Two-dimensional He⁺ in a strip of width 0.4 and in an electric field of 250: a lower bound from the local energy, built term by term

An electron moves in the xz plane at distance r from a nucleus of charge 2 fixed at the origin. An electric field of 250 is parallel to z. A hard wall confines it to −0.2 ≤ z ≤ 0.2. E is the ground-state energy. In atomic units
  H = −∇²/2 + V, with V = 250z − 2/r.
A large variational calculation gives E ≈ 8.7607 (computed). The task is to prove a lower bound without a basis set.

The configurations are |z| ≤ r with −0.2 ≤ z ≤ 0.2. The lowest state is unique and has no nodes, so it is a function of r and z. With Δ = ∇²,
  |∇r|² = 1, |∇z|² = 1, ∇r·∇z = z/r, Δr = 1/r, Δz = 0.

The local energy of φ = exp(−S) is
  W = Hφ/φ = V + ΔS/2 − |∇S|²/2.
For any state ψ of this form, integration by parts gives ⟨ψ|H − W|ψ⟩ = ∫|∇ψ − ψ∇φ/φ|²/2 ≥ 0, so E ≥ inf W (Barta's inequality). Here S must be finite inside the region. It may have cusps, but no kink across a line, which would add a delta function to W. W is concave in the coefficients of S, so optimizing them is a convex problem with one constraint for each configuration, and only a few constraints are active. Adding a multiple of f to S changes W at the rate Δf/2 − ∇S·∇f. It can raise the best bound by at most its coefficient times the sum of these rates, weighted by the active constraints' Lagrange multipliers. Limits are for ε → 0⁺. Where W diverges, the constraint is that its leading coefficient is not negative, and the rates are those of that coefficient. The rates use the printed coefficients. Multipliers and optimized values are only computed. The multipliers add up to 1, apart from those where W diverges, and negligible ones are left out. “Proved” means that W ≥ the bound, with its denominators cleared, was verified rigorously for all configurations by Bernstein subdivision. Proved bounds are rounded down, and the gaps and their percentages come from the bounds and E as printed.

Start with S = αr + βz + γ ln(0.2 + z) + δ ln(0.2 − z), for which
  W = (α − 4)/(2r) − α²/2 + 250z − γ/(2(0.2 + z)²) − δ/(2(0.2 − z)²) − (β + γ/(0.2 + z) − δ/(0.2 − z))²/2 − αz(β + γ/(0.2 + z) − δ/(0.2 − z))/r.
With δ = −0.4, γ = −1, β = 5.2 and α = 4.1, E ≥ −1.5 is proved, which leaves a gap of 10 to the computed E.
At the optimum, the active constraints are:
  (1) r = 0.043, z = 0.043 (along +z): multiplier 0.54
  (2) r = 0.113, z = −0.113 (along −z): multiplier 0.46
  (3) r = 0.2, z = ε − 0.2 (at the wall, along −z): ε²W → −γ²/2 − γ/2, multiplier 8.2
Constraint (1) lies on r = z, where
  W = (α − 4)/(2z) + 250z − 25δ/(2(1 − 5z)²) − γ/(2(0.2 + z)²) − (α + β − 5δ/(1 − 5z) + γ/(0.2 + z))²/2.

Each new term comes from a scan of simple ones, with constants sized from the variational wave function. Every candidate in turn is added, with all the coefficients roughly optimized, and one is picked by how much of the gap it closes, with a penalty for a long Δf. The other candidates shown are sampled afterwards, favouring those that gain, but leaving out any that beat it or nearly tie. Pairs of the candidates shown are tried too, though some may be skipped. A pair is kept only if it looks clearly better than those tried that include the term picked and have no tiny coefficient. The search also tries dropping a term that it added earlier, or changing any constant in it. These tries are reported only when they are adopted.

Round 1. About 50 candidates are tried for a term ηf, including these:
  f = z/(0.1 + r)², Δf = 6z/(0.1 + r)⁴ − 6z/(r(0.1 + r)³).
  f = ln(0.3 + r + z), Δf = 1/(r(0.3 + r + z)) − 2/(0.3 + r + z)² − 2z/(r(0.3 + r + z)²).
  f = z²/(0.05 + r), Δf = 2/(0.05 + r) − 5z²/(r(0.05 + r)²) + 2z²/(0.05 + r)³.
  f = z⁴/(0.5 + r), Δf = 12z²/(0.5 + r) − 9z⁴/(r(0.5 + r)²) + 2z⁴/(0.5 + r)³.
  f = z/(0.01 + r²), Δf = 8r²z/(0.01 + r²)³ − 8z/(0.01 + r²)².
  f = z²/(0.01 + r²), Δf = 2/(0.01 + r²) − 12z²/(0.01 + r²)² + 8r²z²/(0.01 + r²)³.
With all the coefficients optimized again:
  f | rates at (1), (2), (3) | weighted sum | best η | bound
  z/(0.1 + r)² | −870, 130, 0 | −410 | −0.0065 | −0.1
  ln(0.3 + r + z) | −23, 15, 0 | −5.5 | −0.21 | −0.6
  z²/(0.05 + r) | −4.9, −9.8, 0 | −7.2 | −0.82 | 3.9
  z⁴/(0.5 + r) | 0.015, 0.027, 0 | 0.021 | 79 | −0.4
  z/(0.01 + r²) | −1500, 330, 0 | −660 | −0.0032 | −0.1
  z²/(0.01 + r²) | −34, −88, 0 | −59 | −0.11 | 3.5
Keep z²/(0.05 + r), so that S = αr + βz + γ ln(0.2 + z) + δ ln(0.2 − z) + ηz²/(0.05 + r).
With η = −0.8, δ = −0.72, γ = −1, β = 3.87 and α = 4.4, E ≥ 3.6 is proved, which leaves a gap of 5.2.
At the optimum, the active constraints are:
  (1) r = 0.167, z = −0.066 (at 113° to +z): multiplier 0.37
  (2) r = 0.036, z = 0.018 (at 60° to +z): multiplier 0.33
  (3) r = 0.116, z = −0.116 (along −z): multiplier 0.22
  (4) r = 0.13, z = 0.13 (along +z): multiplier 0.08
  (5) r = 0.2, z = ε − 0.2 (at the wall, along −z): ε²W → −γ²/2 − γ/2, multiplier 21
Constraint (3) lies on r = −z, where
  W = (4 − α)/(2z) + 250z + 20η/(1 − 20z) + 1000ηz/(1 − 20z)² + 8000ηz²/(1 − 20z)³ − 25δ/(2(1 − 5z)²) − γ/(2(0.2 + z)²) − (α − β − 40ηz/(1 − 20z) − 400ηz²/(1 − 20z)² + 5δ/(1 − 5z) − γ/(0.2 + z))²/2.

Round 2. About 50 candidates are tried for a term ζf, including these:
  f = z/(0.05 + r)², Δf = 6z/(0.05 + r)⁴ − 6z/(r(0.05 + r)³).
  f = rz, Δf = 3z/r. It makes ε²W → −ζ²/2 at r = 1/ε, z = 0, so ζ = 0.
  f = ln(0.1 + r²), Δf = 40/(1 + 10r²)².
  f = z²/(0.05 + r)², Δf = 2/(0.05 + r)² − 10z²/(r(0.05 + r)³) + 6z²/(0.05 + r)⁴.
  f = z/(0.5 + r)², Δf = 6z/(0.5 + r)⁴ − 6z/(r(0.5 + r)³).
With all the coefficients optimized again:
  f | rates at (1), (2), (3), (4), (5) | weighted sum | best ζ | bound
  z/(0.05 + r)² | 13, −1700, 61, 60, 0 | −540 | −0.0014 | 4.4
  ln(0.1 + r²) | 0.13, 15, −3.7, −18, 0 | 2.7 | 0.056 | 4.0
  z²/(0.05 + r)² | 12, 63, −61, −65, 0 | 6.6 | no gain (meaning under about 1% of what is left to gain)
  z/(0.5 + r)² | 5.8, −26, 26, −31, 0 | −3.2 | −0.10 | 4.0
Keep z/(0.05 + r)², so that S = αr + βz + γ ln(0.2 + z) + δ ln(0.2 − z) + ηz²/(0.05 + r) + ζz/(0.05 + r)².
With ζ = −0.0014, η = −0.7, δ = −0.69, γ = −1, β = 4.06 and α = 4.22, E ≥ 4.2 is proved, which leaves a gap of 4.6.
The search went further, but those steps are left out, as each gained little or was not proved.

In all, S = 4.22r + 4.06z − ln(0.2 + z) − 0.69 ln(0.2 − z) − 0.7z²/(0.05 + r) − 0.0014z/(0.05 + r)²
gives E ≥ 4.2. The gap is 44% of the first one.